Closed walks for free fermions on an open chain of ten sites

Each site has one fermion mode, and the number of particles is free. Enclose the lowest eigenvalue E₀ of
  (a) H = (−c₁†c₂ − c₂†c₃ − 2c₃†c₄ − 2c₄†c₅ − c₅†c₆ − 2c₆†c₇ − 2c₇†c₈ − c₈†c₉ − c₉†c₁₀ + h.c.)
  (b) H = (−c₁†c₂ − c₂†c₃ − c₃†c₄ − c₄†c₅ + c₅†c₆ − c₆†c₇ − c₇†c₈ − c₈†c₉ − c₉†c₁₀ + h.c.)
  (c) H = (−c₁†c₂ − c₂†c₃ − c₃†c₄ − c₄†c₅ − c₅†c₆ − c₆†c₇ − c₇†c₈ − c₈†c₉ − c₉†c₁₀ + h.c.) + c₂†c₂ + 2c₃†c₃ + 2c₄†c₄ + c₅†c₅ + c₆†c₆ + 2c₇†c₇ + 2c₈†c₈ + c₉†c₉

Bounds, including intermediate ones, are rounded outwards (lower ones down, upper ones up). Percentages come from the rounded numbers as printed.

(a) Let T be the one-particle matrix. Filling its negative levels gives E₀ = (tr T − S)/2, with S = tr |T|. S is bounded through the traces of powers of T, which are sums over closed walks. Here tr T = 0. Applied to each site's unit vector, T, T² and T³ give
  site 1 (and 10, in another order): (0, −1, 0, 0, 0, 0, 0, 0, 0, 0), (1, 0, 1, 0, 0, 0, 0, 0, 0, 0), (0, −2, 0, −2, 0, 0, 0, 0, 0, 0)
  site 2 (and 9): (−1, 0, −1, 0, 0, 0, 0, 0, 0, 0), (0, 2, 0, 2, 0, 0, 0, 0, 0, 0), (−2, 0, −6, 0, −4, 0, 0, 0, 0, 0)
  site 3 (and 8): (0, −1, 0, −2, 0, 0, 0, 0, 0, 0), (1, 0, 5, 0, 4, 0, 0, 0, 0, 0), (0, −6, 0, −18, 0, −4, 0, 0, 0, 0)
  site 4 (and 7): (0, 0, −2, 0, −2, 0, 0, 0, 0, 0), (0, 2, 0, 8, 0, 2, 0, 0, 0, 0), (−2, 0, −18, 0, −18, 0, −4, 0, 0, 0)
  site 5 (and 6): (0, 0, 0, −2, 0, −1, 0, 0, 0, 0), (0, 0, 4, 0, 5, 0, 2, 0, 0, 0), (0, −4, 0, −18, 0, −9, 0, −4, 0, 0)
Their squared norms add up to tr T² = 2 + 2·2 + 2·5 + 2·8 + 2·5 = 42, tr T⁴ = 2·2 + 2·8 + 2·42 + 2·72 + 2·45 = 338 and tr T⁶ = 2·8 + 2·56 + 2·376 + 2·668 + 2·437 = 3090. By Hölder's inequality, √((tr T²)³/tr T⁴) ≤ S ≤ √(n tr T²) for n sites. That is √(42³/338) ≤ S ≤ √(10·42), or 14.8052 ≤ S ≤ 20.4940.

By the rows' sums of absolute values, every level has a size x between 0 and 4. Sum over the levels a polynomial that is nonnegative there, and whose only odd power is x:
  (2x − 3)²(4 − x)(x + 7) = −4x⁴ + 139x² − 363x + 252, so S ≤ (−4·338 + 139·42 + 252·10)/363 = 7006/363 ≤ 19.3003
  (x² − 4x + 3)²(x² + 8x + 19) = x⁶ − 23x⁴ + 235x² − 384x + 171, so S ≤ (3090 − 23·338 + 235·42 + 171·10)/384 = 431/24 ≤ 17.9584
  x(2x − 5)²(4 − x)(36x² + 324x + 845) = −144x⁶ + 4504x⁴ − 56325x² + 84500x, so S ≥ (144·3090 − 4504·338 + 56325·42)/84500 ≥ 15.2456
Finally, E₀ = −S/2.

Hence −8.9792 ≤ E₀ ≤ −7.6228, a gap of 18% of the upper bound's depth below the spectrum's mean (at 0). Numerically (uncertified) E₀ ≈ −8.7063, so the upper bound has 80% of the slack.

(b) Here tr T = 0. Applied to each site's unit vector, T, T² and T³ give
  site 1 (and 10): (0, −1, 0, 0, 0, 0, 0, 0, 0, 0), (1, 0, 1, 0, 0, 0, 0, 0, 0, 0), (0, −2, 0, −1, 0, 0, 0, 0, 0, 0)
  site 2 (and 9): (−1, 0, −1, 0, 0, 0, 0, 0, 0, 0), (0, 2, 0, 1, 0, 0, 0, 0, 0, 0), (−2, 0, −3, 0, −1, 0, 0, 0, 0, 0)
  site 3 (and 8): (0, −1, 0, −1, 0, 0, 0, 0, 0, 0), (1, 0, 2, 0, 1, 0, 0, 0, 0, 0), (0, −3, 0, −3, 0, 1, 0, 0, 0, 0)
  site 4 (and 7): (0, 0, −1, 0, −1, 0, 0, 0, 0, 0), (0, 1, 0, 2, 0, −1, 0, 0, 0, 0), (−1, 0, −3, 0, −3, 0, 1, 0, 0, 0)
  site 5 (and 6): (0, 0, 0, −1, 0, 1, 0, 0, 0, 0), (0, 0, 1, 0, 2, 0, −1, 0, 0, 0), (0, −1, 0, −3, 0, 3, 0, 1, 0, 0)
So tr T² = 2 + 2·2 + 2·2 + 2·2 + 2·2 = 18, tr T⁴ = 2·2 + 2·5 + 2·6 + 2·6 + 2·6 = 50 and tr T⁶ = 2·5 + 2·14 + 2·19 + 2·20 + 2·20 = 156. By Hölder's inequality, √(18³/50) ≤ S ≤ √(10·18), or 10.8 ≤ S ≤ 13.4165.

Now x ≤ 2:
  (x − 1)²(2 − x)(x + 4) = −x⁴ + 11x² − 18x + 8, so S ≤ (−50 + 11·18 + 8·10)/18 = 38/3 ≤ 12.6667
  (x² − 3x + 2)²(x² + 6x + 11) = x⁶ − 12x⁴ + 75x² − 108x + 44, so S ≤ (156 − 12·50 + 75·18 + 44·10)/108 = 673/54 ≤ 12.4630
  x(2x − 3)²(2 − x)(20x² + 100x + 147) = −80x⁶ + 752x⁴ − 3051x² + 2646x, so S ≥ (80·156 − 752·50 + 3051·18)/2646 ≥ 11.2615
Finally, E₀ = −S/2.

Hence −6.2315 ≤ E₀ ≤ −5.6307, a gap of 11% of the upper bound's depth below the spectrum's mean (at 0). Numerically E₀ ≈ −6.0267, so the upper bound has 66% of the slack.

(c) Here tr T = 12. Applied to each site's unit vector, T, T² and T³ give
  site 1 (and 10): (0, −1, 0, 0, 0, 0, 0, 0, 0, 0), (1, −1, 1, 0, 0, 0, 0, 0, 0, 0), (1, −3, 3, −1, 0, 0, 0, 0, 0, 0)
  site 2 (and 9): (−1, 1, −1, 0, 0, 0, 0, 0, 0, 0), (−1, 3, −3, 1, 0, 0, 0, 0, 0, 0), (−3, 7, −10, 5, −1, 0, 0, 0, 0, 0)
  site 3 (and 8): (0, −1, 2, −1, 0, 0, 0, 0, 0, 0), (1, −3, 6, −4, 1, 0, 0, 0, 0, 0), (3, −10, 19, −15, 5, −1, 0, 0, 0, 0)
  site 4 (and 7): (0, 0, −1, 2, −1, 0, 0, 0, 0, 0), (0, 1, −4, 6, −3, 1, 0, 0, 0, 0), (−1, 5, −15, 19, −10, 4, −1, 0, 0, 0)
  site 5 (and 6): (0, 0, 0, −1, 1, −1, 0, 0, 0, 0), (0, 0, 1, −3, 3, −2, 1, 0, 0, 0), (0, −1, 5, −10, 8, −6, 4, −1, 0, 0)
So tr T² = 2 + 2·3 + 2·6 + 2·6 + 2·3 = 38, tr T⁴ = 2·3 + 2·20 + 2·63 + 2·63 + 2·24 = 346 and tr T⁶ = 2·20 + 2·184 + 2·721 + 2·729 + 2·243 = 3794. By Hölder's inequality, √(38³/346) ≤ S ≤ √(10·38), or 12.5932 ≤ S ≤ 19.4936.

Now x ≤ 4:
  (2x − 3)²(4 − x)(x + 7) = −4x⁴ + 139x² − 363x + 252, so S ≤ (−4·346 + 139·38 + 252·10)/363 = 6418/363 ≤ 17.6805
  (2x² − 9x + 8)²(4x² + 36x + 97) = 16x⁶ − 456x⁴ + 6033x² − 11664x + 6208, so S ≤ (16·3794 − 456·346 + 6033·38 + 6208·10)/11664 ≤ 16.6549
  x(2x − 5)²(4 − x)(36x² + 324x + 845) = −144x⁶ + 4504x⁴ − 56325x² + 84500x, so S ≥ (144·3794 − 4504·346 + 56325·38)/84500 ≥ 13.3526
Finally, E₀ = (12 − S)/2.

Hence −2.3275 ≤ E₀ ≤ −0.6763, a gap of 25% of the upper bound's depth below the spectrum's mean (at 6). Numerically E₀ ≈ −1.9822, so the upper bound has 79% of the slack.